Raising a lower bound with cutting planes, one fixed square at a time: one N–H σ bond and one N–N σ bond of hydrazine

Hydrazine (H₄N₂, SMILES NN, with its heavy atoms numbered from the left). Bond lengths in Å: N1–N2 1.43; N2–H6 1.02. We keep 4 electrons in 4 localized RHF/cc-pVDZ orbitals, and freeze the other 14. Filled in the mean field: 1 = σ(N1–N2), 2 = σ(N2–H6). Empty: 3 = σ*(N1–N2), 4 = σ*(N2–H6).

Let a_p and b_p remove an up and a down electron from orbital p, and E_pq = a_p†a_q + b_p†b_q. Then H = Σ h_pq E_pq + ½ Σ (pq|rs) (E_pq E_rs − δ_qr E_ps) is defined by these rounded integrals, with h_pq = h_qp and (pq|rs) = (qp|rs) = (rs|pq). Any others are set to zero. That can drop small repulsion integrals. With that and the rounding, this H is only a model of the active space. Energies are in millihartree.
h11 = −2482, h22 = −2469, h33 = −1550, h44 = −1441, h12 = −184, h13 = 224, h14 = −31, h23 = 66, h24 = −260, h34 = 41
(11|11) = 755, (11|22) = 458, (11|33) = 697, (11|44) = 436, (22|22) = 773, (22|33) = 470, (22|44) = 677, (33|33) = 702, (33|44) = 450, (44|44) = 657
(12|12) = 20, (13|13) = 187, (14|14) = 17, (23|23) = 25, (24|24) = 167, (34|34) = 22
(11|12) = 32, (11|14) = −7, (11|23) = −37, (11|24) = 110, (11|34) = −3, (22|12) = 14, (22|13) = −122, (22|14) = 27, (22|23) = −4, (22|24) = 54, (22|34) = −2, (33|12) = 22, (33|14) = −10, (33|23) = −26, (33|24) = 122, (33|34) = 5, (44|12) = 6, (44|13) = −116, (44|14) = 19, (44|24) = 22, (44|34) = 5
(12|13) = −11, (12|14) = 13, (12|23) = −20, (12|24) = 16, (12|34) = −15, (13|14) = −5, (13|23) = −2, (13|24) = −55, (13|34) = −11, (14|23) = −13, (14|24) = −10, (14|34) = −17, (23|24) = −7, (23|34) = 19, (24|34) = 10

E₀ is the lowest energy of this finite-basis H for N↑ = 2 up and N↓ = 2 down electrons. Write u_p = a_p†a_p and d_p = b_p†b_p for the occupations. ⟨H⟩ is linear in the moments, the expectation values of normal-ordered products, which make up the reduced density matrices (RDMs). As H is real, we can take the state to be real, so that a product and its adjoint have the same moment. We also average every state over exchanging up and down, so that ⟨d1⟩ = ⟨u1⟩ and so on. Minimizing ⟨H⟩ over all values of the moments that meet a chosen set of necessary conditions is a semidefinite program, and gives a lower bound (the variational 2-RDM method, or bootstrap).

The N-representability conditions that we impose are:
- Sum rules: ⟨(N↑ − 2)X⟩ = ⟨(N↓ − 2)X⟩ = 0, where X is 1, a_p†a_q or b_p†b_q.
- The square O†O has ⟨O†O⟩ ≥ 0 for every real combination O of the operators in a chosen basis, so that their moment matrix ⟨A†B⟩ is positive semidefinite. It has a block for each way of changing N↑ and N↓, up to exchanging them: a†a (with b†b and 1), a†b, aa, ba, a†a†, a†b†, a and a†. Complete blocks give the P (pair), Q (hole pair) and G (particle–hole) conditions.

For a cubic operator O, the three-body terms cancel in the anticommutator {O†, O} = O†O + OO†, which we take as its square. So ⟨{O†, O}⟩ ≥ 0 is one more condition on the same moments (Erdahl). Cubic operators in the basis get blocks of their own, with entries ⟨{A†, B}⟩. The blocks are a†aa (with b†ba) and b†aa, which if complete give the T2 condition, and aaa and baa, which give T1.

This H is small enough to diagonalize, so we do that first. To make a trial state, we take the main kets of the exact lowest state, and optimize and round their amplitudes. This trial state, which we don't normalize, gives an upper bound. In its kets, pq creates the singlet pair a_p†b_q† + a_q†b_p†, and pp creates a_p†b_p†.
ψ = 1000|11 22⟩ − 99|22 33⟩ − 89|11 44⟩ + 13|13 24⟩ − 11|12 44⟩ − 10|11 33⟩ + 10|33 44⟩ − 9|12 34⟩ − 7|12 33⟩ − 7|22 44⟩ + 4|11 34⟩ + 3|11 23⟩ − 3|11 24⟩ + 3|22 34⟩ + |14 33⟩ − |23 44⟩
Its energy is U ≈ −6620.028, and its correlation energy, counted from its first ket, is 38. The orbitals hold 1.98, 1.98, 0.02 and 0.02 electrons. By the gap we mean U minus the lower bound, and by a gain or loss a rise or fall of the lower bound. We also use E₀ to judge our progress and decide when to stop.

We start with every linear and quadratic operator in the basis. The bound is then −6620.943.

Instead of enlarging the basis, we now add cutting planes: single conditions ⟨{O†, O}⟩ ≥ 0, in which O has up to 4 terms with fixed coefficients. The most violated cut on a few operators is the lowest eigenvector of their moment matrix at the minimizer. We also try 1 − θ times that matrix plus θ times the trial state's, which favours an O that nearly annihilates ψ. The eigenvectors are scaled and rounded to integers.

If the square averages to −v at the minimizer and to s in ψ, then moving the minimizer a fraction v/(v + s) of the way to ψ satisfies the cut. So its gain has the ceiling gap × v/(v + s). At each step we search the cubic operators for small sets that give a violated cut, and shortlist up to ten by cheap estimates that use ψ. We make their cuts for θ = 0, 0.5, 0.8 and 0.95, and discard any that the minimizer satisfies. We try the rest by solving again, and keep the best. Those that we show or work through are picked afterwards: the winner, and a random sample that favours cuts from the same set. Choices are made before rounding, and ties or very near ties are broken arbitrarily. Gains, losses and computed bounds follow from the rounded gaps, so a very small gain or loss shows as zero. Moments, matrix entries, weights and other diagnostics are each rounded from unrounded values, so they can disagree in the last digits, or show as zero when small. Numbers are computed in floating point unless they are called proved. Proved bounds are rounded outwards, and the windows between them come from the printed numbers, as do percentages. By the minimizer we mean the optimal moments, taken near their analytic centre if they aren't unique.

The dual solution is a certificate: it writes ⟨H⟩ as the bound plus nonnegative terms, such as weighted squares. A term's slack is its value in ψ, so the slacks add up to the gap and show where the bound, or ψ, falls short. In a tight certificate, an operator's square can therefore have a large weight only if the operator nearly annihilates ψ. A certificate's split into squares isn't unique, so squares that we quote in different places can come from different splits.

Step 1. The gap is 0.915. We try 26 cuts, and show 7.
Terms with most slack, taking at most one from each block: the square of u1 + d1 + 0.98 u3 − 2 + … with weight 393 has 0.32; the square of a1†b3 − 0.83 a3†b3 + 0.69 a2†b4 + 0.61 a2†b2 + … with weight 149 has 0.10.
The minimizer has ⟨u3d3⟩ = 0.0105 (0.0099 in ψ) and ⟨a1†b4†b3a2⟩ = 0.0025 (0.0016 in ψ; coefficient −60 in ⟨H⟩, counting every term with this moment). For A = b3†a3a1, B = b3†a4a2 and C = b4†a3a2,
⟨{A†, A}⟩ = ⟨u3⟩ + ⟨u1u3⟩ − ⟨u1d3⟩ − ⟨u3d3⟩ = −0.00009
⟨{A†, B}⟩ = ⟨a1†a3†a4a2⟩ = 0.000054, ⟨{B†, B}⟩ = ⟨u3⟩ + ⟨u2u4⟩ − ⟨u2d3⟩ − ⟨u3d4⟩ = 0.00026
⟨{A†, C}⟩ = −⟨a1†b4†b3a2⟩ = −0.0025, ⟨{B†, C}⟩ = −⟨a3†b3†b4a4⟩ = −0.0024, ⟨{C†, C}⟩ = ⟨u4⟩ + ⟨u2u3⟩ − ⟨u2d4⟩ − ⟨u3d4⟩ = 0.017
In ψ, these entries are 0.000193; 0.0000873, 0.000314; −0.001599, −0.001703, 0.01754.
θ | O | ⟨{O†, O}⟩ | in ψ | ceiling | gain
0 | 4A + 2B + C | −0.012 | 0.0037 | 0.70 | 0.201
0.5 | 5A + 3B + C | −0.021 | 0.0016 | 0.85 | 0.324
0.8 | 6A + 3B + C | −0.026 | 0.0011 | 0.88 | 0.310
0.95 | 7A + 4B + C | −0.034 | 0.0009 | 0.89 | 0.329
0.5 | 4 b2†a3a1 + 4 b2†a4a2 + b1†a3a2 | −0.018 | 0.0027 | 0.80 | 0.337
0.5 | 4 b2a3a1 + 4 b2a4a2 − b1a4a1 | −0.018 | 0.0027 | 0.80 | 0.337
0.5 | 5 b3a4a2 + 3 b3a3a1 − b4a4a1 | −0.021 | 0.0016 | 0.85 | 0.324
We keep the square of 4 b2†a3a1 + 4 b2†a4a2 + b1†a3a2. Since b1†a3a2 takes an electron from the nearly empty σ*(N1–N2), and its adjoint puts an electron into the nearly full σ(N2–H6), both nearly annihilate ψ, and its square averages to only 0.017 there.

Step 2. The gap is 0.578. We try 26 cuts, and show 8.
Terms with most slack: the square of u1 + d1 + 0.99 u3 − 2 + … with weight 242 has 0.12; the square of b2†a3a1 + b2†a4a2 + 0.25 b1†a3a2 with weight 489 has 0.08.
The minimizer has ⟨d2a1†a3⟩ = −0.0008 (0.0000 in ψ; coefficient −488 in ⟨H⟩) and ⟨a1†b3†b2a4⟩ = 0.00047 (0.00022 in ψ; coefficient −52 in ⟨H⟩). For A = b2†a2a1, B = b2†a3a2, C = b3†a4a2 and D = b2†a4a1,
⟨{A†, A}⟩ = ⟨u2⟩ + ⟨u1u2⟩ − ⟨u1d2⟩ − ⟨u2d2⟩ = 0.00004
⟨{A†, B}⟩ = −⟨u2a1†a3⟩ + ⟨d2a1†a3⟩ = 0.00002, ⟨{B†, B}⟩ = ⟨u2⟩ + ⟨u2u3⟩ − ⟨u2d2⟩ − ⟨u2d3⟩ = 0.00115
⟨{A†, C}⟩ = ⟨a1†b3†b2a4⟩ = 0.000474, ⟨{B†, C}⟩ = −⟨a2†b4†b3a3⟩ = 0.00005, ⟨{C†, C}⟩ = ⟨u3⟩ + ⟨u2u4⟩ − ⟨u2d3⟩ − ⟨u3d4⟩ = 0.00028
⟨{A†, D}⟩ = ⟨u1a2†a4⟩ − ⟨d2a2†a4⟩ = 0.0005, ⟨{B†, D}⟩ = ⟨a1†a4†a3a2⟩ = 0.0049, ⟨{C†, D}⟩ = −⟨a1†b3†b2a2⟩ = 0.0000, ⟨{D†, D}⟩ = ⟨u2⟩ + ⟨u1u4⟩ − ⟨u1d2⟩ − ⟨u2d4⟩ = 0.017
In ψ, these entries are 0.00035; 0.000017, 0.001125; 0.000216, −0.00004, 0.000314; 0.00027, 0.003996, 0, 0.0174.
θ | O | ⟨{O†, O}⟩ | in ψ | ceiling | gain
0 | 4A + 3B − 3C − D | −0.015 | 0.0058 | 0.42 | 0.030
0.5 | 5A − 4C + 3B − D | −0.021 | 0.0075 | 0.43 | 0.026
0.8 | 7A − 6C + 3B − D | −0.038 | 0.012 | 0.44 | 0.019
0.95 | A − C | −0.00063 | 0.00023 | 0.42 | 0.007
0.95 | 4 b2†a3a1 − 3 b3†a4a3 + b1†a2a1 + b4†a3a1 | −0.0094 | 0.00072 | 0.54 | 0.018
0 | 2 b3a2a1 + b2a4a2 + b4a4a2 | −0.0024 | 0.00089 | 0.42 | 0.012
0.95 | 3 b1a3a1 − 2 b4a2a1 | −0.0041 | 0.00040 | 0.53 | 0.013
0.5 | 5 b2a4a3 + 4 b3a3a1 + 3 b2a4a1 − b2a3a2 | −0.021 | 0.0075 | 0.43 | 0.026
We keep the square of 4 b2†a2a1 + 3 b2†a3a2 − 3 b3†a4a2 − b2†a4a1. Since b2†a4a1 puts an electron into the nearly full σ(N2–H6), and its adjoint puts an electron into the nearly full σ(N1–N2), both nearly annihilate ψ, and its square averages to only 0.017 there.

Step 3. The gap is 0.548. We try 18 cuts, and show 4.
The minimizer has ⟨a1†a4†a3a2⟩ = 0.0047 (0.0040 in ψ; coefficient 160 in ⟨H⟩) and ⟨a1†b3†b4a4⟩ = 0.00030 (0.00003 in ψ; coefficient −68 in ⟨H⟩). For A = b1†a4a1, B = b4†a3a1 and C = b1†a3a2,
⟨{A†, A}⟩ = ⟨u1⟩ + ⟨u1u4⟩ − ⟨u1d1⟩ − ⟨u1d4⟩ = 0.00101
⟨{A†, B}⟩ = −⟨a1†b3†b4a4⟩ = −0.00030, ⟨{B†, B}⟩ = ⟨u4⟩ + ⟨u1u3⟩ − ⟨u1d4⟩ − ⟨u3d4⟩ = 0.00018
⟨{A†, C}⟩ = ⟨a1†a4†a3a2⟩ = 0.00472, ⟨{B†, C}⟩ = −⟨a1†b1†b4a2⟩ = 0.0001, ⟨{C†, C}⟩ = ⟨u1⟩ − ⟨u1d2⟩ − ⟨u1d3⟩ + ⟨u2u3⟩ = 0.0175
In ψ, these entries are 0.00112; −0.000025, 0.00032; 0.0040, 0.00003, 0.0174.
θ | O | ⟨{O†, O}⟩ | in ψ | ceiling | gain
0 | 4A + 2B − C | −0.0086 | 0.0041 | 0.37 | 0.016
0.95 | 4A − C + B | −0.0065 | 0.0034 | 0.36 | 0.012
0.8 | 4 b4†a4a1 − b1†a4a2 − b4†a3a2 | −0.0071 | 0.0012 | 0.47 | 0.014
0 | 3 b3a4a2 + 2 b2a4a3 | −0.0024 | 0.00050 | 0.45 | 0.014
We keep the square of 4 b1†a4a1 + 2 b4†a3a1 − b1†a3a2.

Step 4. The gap is 0.532. We try 18 cuts, and show 7.
Slack in each block or other part of the certificate, leaving out any that rounds to zero: a†a 0.30, a†b 0.04, aa 0.01, ba 0.01, a†a† 0.01, a†b† 0.04, cuts 0.12.
The minimizer has ⟨u3⟩ = 0.01088 (0.01066 in ψ) and ⟨u2d3⟩ = 0.00970 (0.00992 in ψ). For A = b3a2a1 and B = b1a4a1,
⟨{A†, A}⟩ = 1 − ⟨u1⟩ − ⟨u2⟩ − ⟨u3⟩ + ⟨u1u2⟩ + ⟨u1d3⟩ + ⟨u2d3⟩ = 0.00003
⟨{A†, B}⟩ = ⟨a1†b4†b2a3⟩ = −0.0024, ⟨{B†, B}⟩ = 1 − 2⟨u1⟩ − ⟨u4⟩ + ⟨u1u4⟩ + ⟨u1d1⟩ + ⟨u1d4⟩ = 0.0176
In ψ, these entries are 0.000341; −0.002396, 0.0174.
θ | O | ⟨{O†, O}⟩ | in ψ | ceiling | gain
0 | 6A + B | −0.010 | 0.0009 | 0.49 | 0.016
0.5 | 7A + B | −0.015 | 0.0006 | 0.51 | 0.017
0 | 4 b3†b2a3 + 2 b1†b2a1 − 2 b4†b2a4 − b3†b1a4 | −0.011 | 0.0045 | 0.38 | 0.034
0.8 | 7 b3†a4a3 + b1†a3a2 | −0.015 | 0.0006 | 0.51 | 0.017
0.5 | 5 b3†a3a2 − 4 b4†a3a1 − 4 b4†a4a2 − 2 b3†a4a1 | −0.021 | 0.0013 | 0.50 | 0.036
0.8 | 5 b3a4a1 + 4 b4a3a1 + 4 b4a4a2 − 2 b3a3a2 | −0.021 | 0.0013 | 0.50 | 0.036
0 | 2 b2a4a3 + b4a3a2 | −0.0012 | 0.00010 | 0.49 | 0.025
We keep the square of 5 b3†a3a2 − 4 b4†a3a1 − 4 b4†a4a2 − 2 b3†a4a1.

Step 5. The gap is 0.496. We try 10 cuts, and show 6.
The minimizer has ⟨u4⟩ = 0.0093 (0.0089 in ψ) and ⟨u2d3⟩ = 0.0095 (0.0099 in ψ). For A = b2a4a3 and B = b4a3a2,
⟨{A†, A}⟩ = 1 − ⟨u2⟩ − ⟨u3⟩ − ⟨u4⟩ + ⟨u2d3⟩ + ⟨u2d4⟩ + ⟨u3u4⟩ = 0.00003
⟨{A†, B}⟩ = −⟨a2†b4†b2a4⟩ = −0.00065, ⟨{B†, B}⟩ = 1 − ⟨u2⟩ − ⟨u3⟩ − ⟨u4⟩ + ⟨u2u3⟩ + ⟨u2d4⟩ + ⟨u3d4⟩ = 0.0013
In ψ, these entries are 0.00035; −0.0005697, 0.000982.
θ | O | ⟨{O†, O}⟩ | in ψ | ceiling | gain
0 | 2A + B | −0.0012 | 0.00010 | 0.46 | 0.021
0.95 | 5A + 3B | −0.0071 | 0.00050 | 0.46 | 0.025
0.8 | 7 b3†a4a3 + b1†a3a2 | −0.018 | 0.0006 | 0.48 | 0.018
0 | 6 b2†a2a1 + b4†a3a2 | −0.012 | 0.0014 | 0.44 | 0.017
0.8 | 7 b3a2a1 + b1a4a1 | −0.018 | 0.0006 | 0.48 | 0.018
0.95 | 7 b2a4a3 + b4a4a1 | −0.017 | 0.0011 | 0.47 | 0.018
We keep the square of 5 b2a4a3 + 3 b4a3a2.

Step 6. The gap is 0.471. We try 18 cuts, and show 6.
The minimizer has ⟨u3d3⟩ = 0.01025 (0.00990 in ψ) and ⟨a1†a4†a3a2⟩ = 0.0045 (0.0040 in ψ; coefficient 160 in ⟨H⟩). For A = b3†a3a2 and B = b3†a4a1,
⟨{A†, A}⟩ = ⟨u3⟩ + ⟨u2u3⟩ − ⟨u2d3⟩ − ⟨u3d3⟩ = 0.00088
⟨{A†, B}⟩ = ⟨a1†a4†a3a2⟩ = 0.00446, ⟨{B†, B}⟩ = ⟨u3⟩ + ⟨u1u4⟩ − ⟨u1d3⟩ − ⟨u3d4⟩ = 0.0173
In ψ, these entries are 0.000974; 0.003996, 0.01755.
θ | O | ⟨{O†, O}⟩ | in ψ | ceiling | gain
0 | 4A − B | −0.0043 | 0.0012 | 0.37 | 0.029
0.95 | 9A − 2B | −0.020 | 0.0052 | 0.37 | 0.025
0.8 | 13 b3†a3a1 − 12 b2†a2a1 + 6 b3†a4a2 + b1†a3a2 | −0.13 | 0.006 | 0.45 | 0.027
0.5 | 3 b3†a3a1 + 2 b4†a4a1 + b3†a4a2 | −0.0040 | 0.00034 | 0.43 | 0.023
0.5 | 3 b3a4a2 − 2 b4a3a2 + b3a3a1 | −0.0040 | 0.00034 | 0.43 | 0.023
0 | 4 b3a4a1 − b3a3a2 | −0.0043 | 0.0012 | 0.37 | 0.029
We keep the square of 4 b3†a3a2 − b3†a4a1.

Step 7. The gap is 0.442. We try 20 cuts, and show 5.
The minimizer has ⟨u4⟩ = 0.00922 (0.00891 in ψ) and ⟨u3⟩ = 0.01097 (0.01066 in ψ). For A = b1a4a3, B = b4a3a1 and C = b4a4a2,
⟨{A†, A}⟩ = 1 − ⟨u1⟩ − ⟨u3⟩ − ⟨u4⟩ + ⟨u1d3⟩ + ⟨u1d4⟩ + ⟨u3u4⟩ = 0.00018
⟨{A†, B}⟩ = −⟨a1†b4†b1a4⟩ = 0.00032, ⟨{B†, B}⟩ = 1 − ⟨u1⟩ − ⟨u3⟩ − ⟨u4⟩ + ⟨u1u3⟩ + ⟨u1d4⟩ + ⟨u3d4⟩ = 0.00013
⟨{A†, C}⟩ = ⟨a1†b3†b2a4⟩ = 0.00037, ⟨{B†, C}⟩ = ⟨a1†a3†a4a2⟩ = 0.00003, ⟨{C†, C}⟩ = 1 − ⟨u2⟩ − 2⟨u4⟩ + ⟨u2u4⟩ + ⟨u2d4⟩ + ⟨u4d4⟩ = 0.00025
In ψ, these entries are 0.0003324; 0.0002285, 0.000184; 0.0002157, 0.000087, 0.000323.
θ | O | ⟨{O†, O}⟩ | in ψ | ceiling | gain
0 | 3A − 2B − 2C | −0.0049 | 0.00039 | 0.41 | 0.014
0.5 | 2B − 2A + C | −0.0024 | 0.00005 | 0.43 | 0.007
0.8 | 15 b2†a3a1 − 15 b3†a4a3 + 7 b2†a4a2 − b4†a3a2 | −0.16 | 0.006 | 0.43 | 0.048
0.5 | 2 b3a2a1 + 2 b2a4a2 + b2a3a1 | −0.0024 | 0.00013 | 0.42 | 0.025
0.8 | 4 b4a2a1 − 4 b1a3a1 − 2 b1a4a2 + b3a4a1 | −0.012 | 0.0004 | 0.43 | 0.036
We keep the square of 15 b2†a3a1 − 15 b3†a4a3 + 7 b2†a4a2 − b4†a3a2.

Step 8. The gap is 0.394. We try 18 cuts, and show 6.
Terms with most slack: the square of a1†a3 + b1†b3 + 0.98 u1 − 1.94 + … with weight 159 has 0.10; the square of b2†a3a1 + b2†a4a2 + 0.25 b1†a3a2 with weight 290 has 0.05; the square of a4†b4 + 0.9 a3†b3 + 0.66 a2†b2 + 0.48 a1†b3 + … with weight 105 has 0.023.
The minimizer has ⟨a1†b4†b1a4⟩ = −0.00044 (−0.00023 in ψ; coefficient 34 in ⟨H⟩) and ⟨a3†b4†b3a4⟩ = 0.00064 (0.00041 in ψ; coefficient 44 in ⟨H⟩). For A = b4†a4a2, B = b1†a2a1, C = b3†a3a2 and D = b3†a4a1,
⟨{A†, A}⟩ = ⟨u4⟩ + ⟨u2u4⟩ − ⟨u2d4⟩ − ⟨u4d4⟩ = 0.00014
⟨{A†, B}⟩ = ⟨a1†b4†b1a4⟩ = −0.000443, ⟨{B†, B}⟩ = ⟨u1⟩ + ⟨u1u2⟩ − ⟨u1d1⟩ − ⟨u1d2⟩ = 0.00028
⟨{A†, C}⟩ = −⟨a3†b4†b3a4⟩ = −0.00064, ⟨{B†, C}⟩ = ⟨a1†b3†b1a3⟩ = 0.00061, ⟨{C†, C}⟩ = ⟨u3⟩ + ⟨u2u3⟩ − ⟨u2d3⟩ − ⟨u3d3⟩ = 0.00126
⟨{A†, D}⟩ = −⟨a1†b4†b3a2⟩ = −0.00167, ⟨{B†, D}⟩ = −⟨a1†b4†b2a3⟩ = 0.0023, ⟨{C†, D}⟩ = ⟨a1†a4†a3a2⟩ = 0.0047, ⟨{D†, D}⟩ = ⟨u3⟩ + ⟨u1u4⟩ − ⟨u1d3⟩ − ⟨u3d4⟩ = 0.0176
In ψ, these entries are 0.000184; −0.000228, 0.000332; −0.000413, 0.000561, 0.000974; −0.0016, 0.002396, 0.003996, 0.01755.
θ | O | ⟨{O†, O}⟩ | in ψ | ceiling | gain
0 | 5A + 4B + 3C − D | −0.015 | 0.0010 | 0.37 | 0.039
0.5 | 6A + 5B + 4C − D | −0.024 | 0.0003 | 0.39 | 0.043
0.95 | 7A + 5B + 4C − D | −0.028 | 0.0003 | 0.39 | 0.043
0.95 | 4 b4†a4a2 + 3 b1†a2a1 + b1†a4a2 | −0.0067 | 0.00048 | 0.37 | 0.029
0.95 | 4 b4a3a1 − 3 b1a4a3 + b1a3a1 | −0.0067 | 0.00048 | 0.37 | 0.029
0.8 | 6 b4a3a1 − 5 b1a4a3 − 4 b3a4a1 + b3a3a2 | −0.024 | 0.0003 | 0.39 | 0.043
We keep the square of 6 b4†a4a2 + 5 b1†a2a1 + 4 b3†a3a2 − b3†a4a1.

Step 9. The gap is 0.351. We try 20 cuts, and show 5.
The minimizer has ⟨u3d3⟩ = 0.01018 (0.00990 in ψ). For A = b3†a3a1 and B = b4†a3a2,
⟨{A†, A}⟩ = ⟨u3⟩ + ⟨u1u3⟩ − ⟨u1d3⟩ − ⟨u3d3⟩ = 0.000127
⟨{A†, B}⟩ = −⟨a1†b4†b3a2⟩ = −0.00185, ⟨{B†, B}⟩ = ⟨u4⟩ + ⟨u2u3⟩ − ⟨u2d4⟩ − ⟨u3d4⟩ = 0.0174
In ψ, these entries are 0.0001932; −0.00160, 0.01754.
θ | O | ⟨{O†, O}⟩ | in ψ | ceiling | gain
0 | 9A + B | −0.0056 | 0.0044 | 0.197 | 0.008
0.8 | 10A + B | −0.0069 | 0.0049 | 0.205 | 0.008
0.95 | 10 b3†a3a1 − 2 b3†a4a3 + b4†a3a2 | −0.016 | 0.0042 | 0.278 | 0.011
0.8 | 7 b2a4a3 − 2 b1a3a1 + b4a4a1 | −0.0045 | 0.0011 | 0.282 | 0.006
0 | 3 b3a4a2 − b4a3a2 | −0.00074 | 0.00024 | 0.265 | 0.005
We keep the square of 10 b3†a3a1 − 2 b3†a4a3 + b4†a3a2.

Step 10. The gap is 0.340. We try 28 cuts, and show 8.
The minimizer has ⟨u2a1†a4⟩ = −0.005 (0.000 in ψ; coefficient 44 in ⟨H⟩). For A = b1†a4a2, B = b1†a2a1, C = b2†a4a1 and D = b3†a4a1,
⟨{A†, A}⟩ = ⟨u1⟩ − ⟨u1d2⟩ − ⟨u1d4⟩ + ⟨u2u4⟩ = 0.00014
⟨{A†, B}⟩ = ⟨d1a1†a4⟩ − ⟨u2a1†a4⟩ = 0, ⟨{B†, B}⟩ = ⟨u1⟩ + ⟨u1u2⟩ − ⟨u1d1⟩ − ⟨u1d2⟩ = 0.000346
⟨{A†, C}⟩ = −⟨a1†b1†b2a2⟩ = −0.00167, ⟨{B†, C}⟩ = −⟨a1†b4†b2a2⟩ = 0.00058, ⟨{C†, C}⟩ = ⟨u2⟩ + ⟨u1u4⟩ − ⟨u1d2⟩ − ⟨u2d4⟩ = 0.017
⟨{A†, D}⟩ = −⟨a1†b1†b3a2⟩ = −0.00094, ⟨{B†, D}⟩ = −⟨a1†b4†b2a3⟩ = 0.00224, ⟨{C†, D}⟩ = ⟨a2†a3⟩ − ⟨d1a2†a3⟩ − ⟨d4a2†a3⟩ = 0.0001, ⟨{D†, D}⟩ = ⟨u3⟩ + ⟨u1u4⟩ − ⟨u1d3⟩ − ⟨u3d4⟩ = 0.0173
In ψ, these entries are 0.0001804; −0.0000608, 0.0003324; −0.001605, 0.000097, 0.0174; −0.000387, 0.002396, 0.00001, 0.01755.
θ | O | ⟨{O†, O}⟩ | in ψ | ceiling | gain
0 | 7A − 5B + C + D | −0.015 | 0.0036 | 0.274 | 0.008
0.5 | 8A − 6B + C + D | −0.020 | 0.0025 | 0.30 | 0.008
0.8 | 18A − 17B + 3D + 2C | −0.12 | 0.011 | 0.31 | 0.007
0.95 | 20B − 11A − 3D − C | −0.062 | 0.0047 | 0.32 | 0.003
0.95 | 32 b1†a4a2 + 3 b2†a4a1 + b3†a4a1 | −0.065 | 0.026 | 0.243 | 0.006
0.8 | 12 b3a2a1 − 3 b2a3a1 − 3 b2a4a3 + 2 b1a4a1 | −0.024 | 0.0029 | 0.30 | 0.006
0 | 7 b1a3a1 + 3 b1a4a2 − b2a3a2 | −0.0031 | 0.00078 | 0.272 | 0.007
0.95 | 6 b2a4a3 − 2 b3a4a2 + b4a4a1 | −0.0058 | 0.0010 | 0.290 | 0.006
We keep the square of 7 b1†a4a2 − 5 b1†a2a1 + b2†a4a1 + b3†a4a1.

Step 11. The gap is 0.332. We try 17 cuts, and show 6.
Slack by part: a†a 0.191, a†b 0.014, aa 0.006, ba 0.022, a†a† 0.006, a†b† 0.038, cuts 0.055.
The minimizer has ⟨u2a1†a4⟩ = −0.004 (0.000 in ψ; coefficient 44 in ⟨H⟩). For A = b2†a2a1, B = b2†a4a2, C = b1†a3a2 and D = b4†a3a2,
⟨{A†, A}⟩ = ⟨u2⟩ + ⟨u1u2⟩ − ⟨u1d2⟩ − ⟨u2d2⟩ = 0.00029
⟨{A†, B}⟩ = −⟨u2a1†a4⟩ + ⟨d2a1†a4⟩ = 0.00006, ⟨{B†, B}⟩ = ⟨u2⟩ + ⟨u2u4⟩ − ⟨u2d2⟩ − ⟨u2d4⟩ = 0.00034
⟨{A†, C}⟩ = ⟨a1†b1†b3a2⟩ = 0.00086, ⟨{B†, C}⟩ = −⟨a1†b4†b3a2⟩ = −0.0019, ⟨{C†, C}⟩ = ⟨u1⟩ − ⟨u1d2⟩ − ⟨u1d3⟩ + ⟨u2u3⟩ = 0.017
⟨{A†, D}⟩ = ⟨a1†b4†b2a3⟩ = −0.00229, ⟨{B†, D}⟩ = −⟨a2†b3†b4a4⟩ = 0.00057, ⟨{C†, D}⟩ = ⟨a1†a4⟩ − ⟨d2a1†a4⟩ − ⟨d3a1†a4⟩ = −0.0002, ⟨{D†, D}⟩ = ⟨u4⟩ + ⟨u2u3⟩ − ⟨u2d4⟩ − ⟨u3d4⟩ = 0.0173
In ψ, these entries are 0.00035004; −0.00005393, 0.00033534; 0.0003873, −0.0015992, 0.01741; −0.0023964, 0.0003589, −0.0000324, 0.0175434.
θ | O | ⟨{O†, O}⟩ | in ψ | ceiling | gain
0 | 7A − 5B − C + D | −0.016 | 0.0058 | 0.244 | 0.005
0.5 | 12A − 7B + 2D − C | −0.038 | 0.0069 | 0.281 | 0.005
0.8 | 14A − 5B + 2D − C | −0.039 | 0.0040 | 0.30 | 0.007
0.95 | 21A − 5B + 3D − C | −0.063 | 0.0046 | 0.31 | 0.006
0.95 | 6 b2†a2a1 + 2 b3†a3a1 + b4†a3a2 | −0.0048 | 0.0010 | 0.275 | 0.003
0.8 | 14 b2a4a3 + 5 b2a3a1 + 2 b4a4a1 − b1a4a1 | −0.039 | 0.0040 | 0.30 | 0.007
We keep the square of 14 b2†a2a1 − 5 b2†a4a2 + 2 b4†a3a2 − b1†a3a2.

Steps 12 to 19, showing only what we keep:
step | gap | θ | O | ⟨{O†, O}⟩ | in ψ | ceiling | gain
12 | 0.325 | 0 | 4 b4†a4a1 + 2 b4†a3a1 + b1†a2a1 − b4†a3a2 | −0.0025 | 0.0014 | 0.208 | 0.011
13 | 0.314 | 0.5 | 6 b3†a4a3 + 2 b2†a4a2 − 2 b4†a3a1 + b1†a3a2 | −0.0062 | 0.0017 | 0.246 | 0.005
14 | 0.309 | 0 | 6 b4†a4a2 + 3 b4†a3a1 + b3†a4a1 | −0.0020 | 0.00082 | 0.219 | 0.006
15 | 0.303 | 0.8 | 10 b3†a3a1 + 8 b4†a4a1 − 2 b3†a4a3 − b4†a3a2 | −0.022 | 0.0010 | 0.290 | 0.015
16 | 0.288 | 0.5 | 20 b1†a2a1 + 19 b2†a3a1 − 3 b3†a4a1 + 2 b1†a3a2 | −0.11 | 0.016 | 0.251 | 0.006
17 | 0.282 | 0.5 | 8 b1†a4a2 + 7 b4†a4a3 + 3 b1†a3a1 + 2 b3†a3a2 | −0.0061 | 0.0016 | 0.223 | 0.003
18 | 0.279 | 0.5 | 7 b4†a4a1 − 4 b3†a4a2 − 3 b1†a4a2 − 2 b4†a3a2 | −0.0047 | 0.0016 | 0.208 | 0.003
19 | 0.276 | 0.5 | 6 b3†a3a1 − 3 b2†a3a1 + 3 b3†a4a2 + b4†a3a2 | −0.0026 | 0.0010 | 0.199 | 0.002

With 19 cuts, the bound is −6620.302 and the gap is 0.274. We stop here, because our limited search finds no candidate that gains much, though a wider one might. These are the cuts' weights in the final certificate, and what each is now worth:
step | gain when added | weight now | loss if removed now
1 | 0.337 | 0 | 0.000
2 | 0.030 | 0 | 0.000
3 | 0.016 | 0 | 0.000
4 | 0.036 | 8.8 | 0.049
5 | 0.025 | 0 | 0.000
6 | 0.029 | 0 | 0.000
7 | 0.048 | 0.91 | 0.059
8 | 0.043 | 0.10 | 0.000
9 | 0.011 | 0 | 0.000
10 | 0.008 | 0.25 | 0.000
11 | 0.007 | 0.16 | 0.001
12 | 0.011 | 8.8 | 0.007
13 | 0.005 | 4.6 | 0.014
14 | 0.006 | 7.8 | 0.013
15 | 0.015 | 1.6 | 0.011
16 | 0.006 | 0.13 | 0.009
17 | 0.003 | 1.4 | 0.005
18 | 0.003 | 1.1 | 0.003
19 | 0.002 | 1.5 | 0.002
Putting the cuts' terms into the basis instead (22 more operators), so that the solver can choose the coefficients, leaves a gap of 0.181.

For comparison, we can always take the most violated cut that we find, with θ = 0. That gives these cuts and gaps: 4 a1†a4a2 + 3 b1†b2a4 + 3 b4†b3a4 + a2†a4a1 → 0.859; 3 b2†a4a2 − 2 b1†a4a1 + 2 b2†a3a1 + b1†a3a2 → 0.729; 2 b1†a2a1 + 2 b4†a4a2 + b4†a3a1 → 0.673; 3 a4†a3a1 + 3 b3†b2a3 + 2 b4†b3a1 − b2†b1a1 → 0.614; 2 b3†a3a2 − 2 b4†a3a1 − 2 b4†a4a2 − b3†a4a1 → 0.537; 7 b2†a2a1 − 7 b3†a3a1 − 4 b3†a4a2 − b1†a3a2 → 0.438; 6 b2†a3a1 + 4 b1†a4a1 − 4 b3†a4a3 − b1†a3a2 → 0.393; 4 b4†a4a1 + 3 b1†a4a2 + 3 b4†a4a3 − b4†a3a2 → 0.390; 8 b3†a3a2 + 6 b3†a4a3 − 2 b3†a4a1 + b1†a3a2 → 0.385; 2 b3†a3a1 + b3†a4a2 + b4†a4a1 → 0.380. After as many cuts, the search above had 0.332.

Completing every cubic block would leave a gap of 0.019.

The sum-of-squares certificate for the conditions that we chose, rounded to rational numbers and verified in exact arithmetic, proves E₀ ≥ −6620.303.

With the trial state, we have proved −6620.303 ≤ E₀ ≤ −6620.028, a window of 0.275, or 0.72% of ψ's correlation energy. Our earlier diagonalization gave E₀ ≈ −6620.047, so the lower bound is off by 0.256 and the upper by 0.019.